Exactly solvable pieces for the SU(3) Heisenberg model on a bond-depleted body-centred cubic lattice, J = (1/2, 3/4, 3/4, 1)

SU(3) spins, each with three colours, sit on an infinite body-centred cubic lattice with 1/8 of its bonds removed. Its 3D cell has four sites (A1, A2, B1, B2), and A2(1,0,0) is A2 shifted by (1,0,0) cells. Each cell's 14 bonds form four symmetry classes:
class 1, J₁ = 1/2: A1–A2, A1–A2(1,0,0), A1–A2(0,−1,0), A1–A2(1,−1,0) (making sheets)
class 2, J₂ = 3/4: B1–B2, B1–B2(0,−1,0) (making chains)
class 3, J₃ = 3/4: A1–B1(1,0,0), A1–B2(0,−1,−1), A2–B1(1,0,−1), A2–B2(−1,0,0) (making chains)
class 4, J₄ = 1: A1–B1, A1–B2(1,−1,−1), A2–B1(0,0,−1), A2–B2 (making chains)
H = Σ J Pᵢⱼ counts each bond once, and Pᵢⱼ swaps two sites' colours. Bound the ground-state energy per site, e.

Decimal bounds are rounded outwards (lower ones down, upper ones up). Gaps and percentages come from the printed numbers.

Let pₖ be the mean of ⟨P⟩ over class k. The classes have 1, 1/2, 1 and 1 bonds per site, so e = (1/2)p₁ + (3/8)p₂ + (3/4)p₃ + p₄. An operator inequality on a small piece, averaged over its symmetry copies, constrains p₁, p₂, p₃ and p₄ in any state. Minimizing e under such constraints gives a lower bound. A piece's sites are numbered as listed. The sum C of all swaps within a set equals Σ (column − row) over the boxes of its Young diagram, which has at most three rows, and subsets' diagrams combine by the Littlewood–Richardson rule. Diagrams are given by row lengths, in the order of the C terms.

Single bonds allow −1 ≤ p₁, p₂, p₃, p₄ ≤ 1, so e ≥ −21/8, with the optimum p = (−1, −1, −1, −1).

Stars.
(a) On the four-arm star {A1, B1, B1(1,0,0), B2(0,−1,−1), B2(1,−1,−1)}, P₁₂+P₁₃+P₁₄+P₁₅ = C(1…5) − C(2…5) has minimum −2, at [2,2,1] [2,2] (C = −2, 0) and [3,1,1] [3,1] (C = 0, 2), and next −1, at [4,1] [4] (C = 5, 6). Its bonds 1–3, 1–4 (class 3) and 1–2, 1–5 (class 4) give 2p₃ + 2p₄ ≥ −2, which the last optimum's −4 violates.
(b) On the six-arm star {A1, A2, B1, A2(1,0,0), A2(0,−1,0), A2(1,−1,0), B2(1,−1,−1)}, P₁₂+P₁₃+P₁₄+P₁₅+P₁₆+P₁₇ = C(1…7) − C(2…7) has minimum −2, at [3,3,1] [3,3] (C = 1, 3), [4,2,1] [4,2] (C = 3, 5) and [5,1,1] [5,1] (C = 7, 9), and next −1. Its bonds 1–2, 1–4, 1–5, 1–6 (class 1) and 1–3, 1–7 (class 4) give 4p₁ + 2p₄ ≥ −2, which the last optimum's −6 violates.
(c) The six-arm star {B1, A1, B2, A1(−1,0,0), A2(0,0,1), B2(0,−1,0), A2(−1,0,1)} has the levels of (b). Its bonds 1–3, 1–6 (class 2), 1–4, 1–7 (class 3) and 1–2, 1–5 (class 4) give 2p₂ + 2p₃ + 2p₄ ≥ −2, which the last optimum's −6 violates.
By (a), (b) and (c), e = (3/16)(2p₃ + 2p₄) + (1/8)(4p₁ + 2p₄) + (3/16)(2p₂ + 2p₃ + 2p₄) ≥ −3/8 − 1/4 − 3/8 = −1, now at p = (0, 0, 0, −1).

Complete multipartite pieces.
(d) On the square {A1, B2, A2, B1} (opposite corners first), P₁₃+P₁₄+P₂₃+P₂₄ = C(1…4) − C(3,4) − C(1,2) has minimum −2, at [2,1,1] [2] [1,1] (C = −2, 1, −1) and [2,2] [2] [2] (C = 0, 1, 1), up to swapping like groups of sites, and next 0, for example at [2,1,1] [1,1] [1,1] (C = −2, −1, −1). Its bonds 1–3 (class 1), 2–4 (class 2) and 1–4, 2–3 (class 4) give p₁ + p₂ + 2p₄ ≥ −2, which the last optimum's −2 just meets.
They gain nothing, as p = (0, 0, 0, −1) still satisfies all 8 inequalities kept for these pieces. The others aren't listed here.

Trial states give upper bounds.
A group of n sites, antisymmetrized in n colours, has P = −1 inside. Between groups of n and m sites with s colours in common, ⟨P⟩ = s/(nm).
Colour {A1, B1} with 1,2, {A2, B1(0,0,−1)} with 1,3, {B2, A1(−1,1,1)} with 2,3, {A1(0,0,1), B2(1,−1,0)} with 1,2, {A2(0,0,1), B2(0,0,1)} with 1,3 and {B1(0,0,1), A2(0,0,2)} with 2,3, and repeat by (2,−1,0), (1,0,−1) and (0,1,1). Then p₁ = (11 × 1/4 + 1/2)/12 = 13/48, p₂ = 1/4, p₃ = 1/4 and p₄ = (6 × (−1) + 6 × 1/4)/12 = −3/8, so e ≤ 1/24 < 0.0417.
Colour {A1, B1, A2(0,0,1)} with 1,2,3, {A2, B2, B1(0,0,−1)} with 1,2,3, {A1(0,0,1), B1(0,0,1), B2(1,−1,0)} with 1,2,3 and {A1(0,0,2), A2(1,−1,1), B2(1,−1,1)} with 1,2,3, and repeat by (2,0,1), (1,−1,−1) and (0,1,0). Then p₁ = 1/3, p₂ = 1/3, p₃ = 1/3 and p₄ = (8 × (−1) + 4 × 1/3)/12 = −5/9, so e ≤ −1/72 < −0.0138.
Random colours have e = 7/8, and the second state gains 8/9 on that.

Each row keeps the pieces above it, except in the last column. Gaps run from the exact fractions above to the −1/72 of the second state, relative to that gain.
pieces added | inequalities kept for these pieces (the strongest for each left side) | e ≥ | gap | e ≥ from these and single bonds
single bonds | 8 | −2.6250 | 294% | −2.6250
stars | 29 | −1.0000 | 111% | −1.0000
complete multipartite pieces | 8 | −1.0000 | 111% | −1.3125
The last column also rests on:
  2p₁ + p₃ + p₄ ≥ −2, from equal weights on the square {A1, B2, A2, A2(1,0,0)} (opposite corners first)
  p₁ + p₂ + p₃ + p₄ ≥ −2, from equal weights on the square {A1, B2, B1, A2(1,0,0)} (opposite corners first)
  2p₃ + 2p₄ ≥ −2, from equal weights on the square {A1, A1(1,0,0), B1(1,0,0), B2(1,−1,−1)} (opposite corners first)
  for complete multipartite pieces, e = (1/8)(p₁ + p₂ + 2p₄) + (1/16)(2p₁ + p₃ + p₄) + (1/4)(p₁ + p₂ + p₃ + p₄) + (7/32)(2p₃ + 2p₄) ≥ −1/4 − 1/8 − 1/2 − 7/16 = −21/16
Of the inequalities kept in all rows together, 30 aren't printed above, as no bound in the table needs them.

So −1.0000 ≤ e ≤ −0.0138. The second state leaves slack 14/9 in (a), 20/9 in (b) and 20/9 in (c). Multiplied by 3/16, 1/8 and 3/16, that is 30%, 28% and 42% of the gap of 71/72.

With unweighted pieces alone, the bound depends on the number of colours as follows:
colours | inequalities that decide | e ≥
2 | 2p₃ + 2p₄ ≥ −1 (four-arm star); 4p₁ + 2p₄ ≥ −1 (six-arm star); 2p₂ + 2p₃ + 2p₄ ≥ −1 (six-arm star) | −1/2
3 | 2p₃ + 2p₄ ≥ −2 (four-arm star); 4p₁ + 2p₄ ≥ −2 (six-arm star); 2p₂ + 2p₃ + 2p₄ ≥ −2 (six-arm star) | −1
4 | p₄ ≥ −1 (bond); 2p₃ + 2p₄ ≥ −3 (four-arm star); 2p₂ + 2p₃ + 2p₄ ≥ −3 (six-arm star); 4p₁ + 2p₃ + 2p₄ ≥ −3 (eight-arm star) | −11/8
5 | p₃ ≥ −1 (bond); p₄ ≥ −1 (bond); 2p₂ + 2p₃ + 2p₄ ≥ −4 (six-arm star); 4p₁ + 2p₃ + 2p₄ ≥ −4 (eight-arm star) | −7/4
6 | p₃ ≥ −1 (bond); p₄ ≥ −1 (bond); 2p₂ + 2p₃ + 2p₄ ≥ −5 (six-arm star); 4p₁ + 2p₃ + 2p₄ ≥ −5 (eight-arm star) | −33/16
8 | p₂ ≥ −1 (bond); p₃ ≥ −1 (bond); p₄ ≥ −1 (bond); 4p₁ + 2p₃ + 2p₄ ≥ −7 (eight-arm star) | −5/2